When does the finite-range well 1 − r⁶ first bind in four dimensions, ℓ = 0? Pointwise and averaged bounds

Take H = −∇² − g v(r) (ħ = 1, mass ½) in the continuum in four dimensions, with v(r) = 1 − r⁶ for r < 1 and v = 0 beyond. Bound states with ℓ = 0 appear at g = g₁, g₂, …. Write the radial function at zero energy as f, and bound g₁ by iterating from f₀ = 1 − r²/2. Compare the start 1 − r⁴/3, and the case of ℓ = 1.

Bounds are rounded outwards (lower ones down, upper ones up), and Temple's parameter ρ is rounded down. Errors and gaps come from the printed numbers.

Let h = Gf be the bounded solution of −h″ − 3h′/r = v f on r ≤ 1 with h′(1) = −2h(1), which joins on to the radial function 1/r² outside. G has a positive kernel and eigenvalues 1/gⱼ, so g₁ lies between the extremes of f/Gf for any positive f (Collatz–Wielandt). Put fₙ₊₁ = Gfₙ.

v f₀ = 1 − r²/2 − r⁶ + r⁸/2
f₁ = 3/20 − r²/8 + r⁴/48 + r⁸/80 − r¹⁰/240
f₀/f₁ has its minimum 1/(3/20) = 20/3 ≈ 6.6667 at r = 0, and has its maximum (1/2)/(13/240) = 120/13 ≈ 9.2308 at r = 1. Indeed f₀ − (20/3)f₁ = r²(12 − 5r² − 3r⁶ + r⁸)/36 ≥ 0.
v f₁ = 3/20 − r²/8 + r⁴/48 − 3r⁶/20 + 11r⁸/80 − r¹⁰/40 − r¹⁴/80 + r¹⁶/240
f₂ = 6841/345600 − 3r²/160 + r⁴/192 − r⁶/2304 + 3r⁸/1600 − 11r¹⁰/9600 + r¹²/6720 + r¹⁶/23040 − r¹⁸/86400
f₁/f₂ has its minimum (3/20)/(6841/345600) = 51840/6841 ≈ 7.5778 at r = 0, and has its maximum (13/240)/(2713/403200) = 21840/2713 ≈ 8.0501 at r = 1.
v f₂ = 6841/345600 − 3r²/160 + r⁴/192 − 6991r⁶/345600 + 33r⁸/1600 − 61r¹⁰/9600 + 47r¹²/80640 − 3r¹⁴/1600 + 137r¹⁶/115200 − 97r¹⁸/604800 − r²²/23040 + r²⁴/86400
f₃ = 2090041/825552000 − 6841r²/2764800 + r⁴/1280 − r⁶/9216 + 6991r⁸/27648000 − 11r¹⁰/64000 + 61r¹²/1612800 − 47r¹⁴/18063360 + r¹⁶/153600 − 137r¹⁸/41472000 + 97r²⁰/266112000 + r²⁴/14376960 − r²⁶/62899200
f₂/f₃ has its minimum (6841/345600)/(2090041/825552000) = 65365755/8360164 ≈ 7.8187 at r = 0, and has its maximum (2713/403200)/(871209/1025024000) = 62073440/7840881 ≈ 7.9166 at r = 1. Then f₄ is found in the same way, but not written out.

G is symmetric, so aᵢ₊ⱼ = ∫₀¹ r³ v fᵢ fⱼ dr depends only on i + j, and each aₖ/aₖ₊₁ is a Rayleigh quotient above g₁.
a₀ = 1/4 − 1/6 + 1/32 − 1/10 + 1/12 − 1/56 = 269/3360 ≈ 0.08005952
a₁ = 44647/4435200 ≈ 0.01006651, a₀/a₁ = 355080/44647 ≈ 7.953054
a₂ = 661201/518918400 ≈ 0.001274191, a₁/a₂ = 5223699/661201 ≈ 7.900319
a₃ ≈ 0.00016147596, a₂/a₃ ≈ 7.890900
a₄ ≈ 0.000020468236, a₃/a₄ ≈ 7.889100

Temple's inequality needs a number ρ ≤ g₂. Here Tr G = ∫₀¹ r v dr/2 = 3/16 = 0.1875, so g₁ ≤ a₁/a₂ ≤ 7.901 gives g₂ ≥ 1/(3/16 − 1/7.901) ≥ 16.4. With ρ = 16.4, g₁ ≥ (ρaₖ₊₁ − aₖ)/(ρaₖ₊₂ − aₖ₊₁) if the numerator is positive, and k = 0 gives about 0.0850313/0.0108302. The row for fₙ gives the extremes of fₙ₋₁/fₙ, and then Temple's lower and Rayleigh's upper bound from the unrounded moments up to a₂ₙ, each pair with its relative gap.

iterate | least ratio | greatest | gap/g₁ | Temple | Rayleigh | gap/g₁
f₁ | 6.66 | 9.24 | 33% | 7.851 | 7.901 | 0.63%
f₂ | 7.57 | 8.06 | 6.2% | 7.8874 | 7.88911 | 0.022%
f₃ | 7.818 | 7.917 | 1.3% | 7.888613 | 7.888679 | 0.00084%
f₄ | 7.873 | 7.8940 | 0.27% | 7.8886591 | 7.88866165 | 0.000032%

A validated node count gives 7.888660967 < g₁ < 7.888660969, and g₂ ≈ 39.70. Measured from the middle of that interval, the last step divided the least ratio's error by 4.5 and Rayleigh's by 26. Knowing g₂ ≥ 39.6 would raise Temple's bound at f₂ to 7.8886522, and cut its error from 0.016% to 0.00011%.

Starting instead from f₀ = 1 − r⁴/3:
v f₀ = 1 − r⁴/3 − r⁶ + r¹⁰/3
f₁ = 25/144 − r²/8 + r⁶/144 + r⁸/80 − r¹²/504
f₀/f₁ has its minimum 1/(25/144) = 144/25 = 5.76 at r = 0, and has its maximum (2/3)/(37/560) = 1120/111 ≈ 10.090 at r = 1. Indeed f₀ − (144/25)f₁ = r²(1890 − 875r² − 105r⁴ − 189r⁶ + 30r¹⁰)/2625 ≥ 0.
v f₁ = 25/144 − r²/8 − r⁶/6 + 11r⁸/80 − r¹²/112 − r¹⁴/80 + r¹⁸/504
f₂ = 14787/627200 − 25r²/1152 + r⁴/192 + r⁸/480 − 11r¹⁰/9600 + r¹⁴/25088 + r¹⁶/23040 − r²⁰/221760
f₁/f₂ has its minimum (25/144)/(14787/627200) = 980000/133083 ≈ 7.3638 at r = 0, and has its maximum (37/560)/(14369/1774080) = 117216/14369 ≈ 8.1576 at r = 1.
a₀ = 1/4 − 1/12 − 1/10 + 1/108 + 1/21 − 1/162 = 1331/11340 ≈ 0.1173721
a₁ = 11983/823680 ≈ 0.01454813, a₀/a₁ = 6090656/754929 ≈ 8.067853
a₂ ≈ 0.0018365996, a₁/a₂ ≈ 7.921229
So a₁/a₂ gives g₁ ≤ 7.922, an error of 0.42% instead of 0.16%, and f₁/f₂ lies between 7.36 and 8.16, a gap of 10% instead of 6.2%.

For ℓ = 1, the radial function is r f, −h″ − 5h′/r = v f with h′(1) = −4h(1), and aᵢ₊ⱼ = ∫₀¹ r⁵ v fᵢ fⱼ dr. From f₀ = 1 − 2r²/3:
v f₀ = 1 − 2r²/3 − r⁶ + 2r⁸/3
f₁ = 11/160 − r²/12 + r⁴/48 + r⁸/96 − r¹⁰/210
f₀/f₁ has its minimum 1/(11/160) = 160/11 ≈ 14.545 at r = 0, and has its maximum (1/3)/(1/84) = 28 at r = 1. Indeed f₀ − (160/11)f₁ = r²(126 − 70r² − 35r⁶ + 16r⁸)/231 ≥ 0.
v f₁ = 11/160 − r²/12 + r⁴/48 − 11r⁶/160 + 3r⁸/32 − 43r¹⁰/1680 − r¹⁴/96 + r¹⁶/210
f₂ = 7391/1935360 − 11r²/1920 + r⁴/384 − r⁶/2880 + 11r⁸/15360 − 3r¹⁰/4480 + 43r¹²/322560 + r¹⁶/30720 − r¹⁸/83160
f₁/f₂ has its minimum (11/160)/(7391/1935360) = 133056/7391 ≈ 18.002 at r = 0, and has its maximum (1/84)/(647/1182720) = 14080/647 ≈ 21.762 at r = 1.
a₀ = 1/6 − 1/6 + 2/45 − 1/12 + 2/21 − 1/36 = 1/35 ≈ 0.02857143
a₁ = 5413/3991680 ≈ 0.001356071, a₀/a₁ = 114048/5413 ≈ 21.06928
a₂ = 11771/178827264 ≈ 0.00006582330, a₁/a₂ = 1212512/58855 ≈ 20.60168
a₃ ≈ 3.2147616×10⁻⁶, a₂/a₃ ≈ 20.47533
a₄ ≈ 1.5729335×10⁻⁷, a₃/a₄ ≈ 20.43800
Tr G² = 7/2560 ≈ 0.0027344 and g₁ ≤ a₁/a₂ ≤ 20.61 allow ρ = 51.2. Temple's quotient at f₂ is about 0.00009877250/(4.838658×10⁻⁶), so the moments give 20.4132 ≤ g₁ ≤ 20.439, while f₁/f₂ lies between 18.0 and 21.8. These gaps are 0.13% and 19% of the node count's g₁ ≈ 20.42.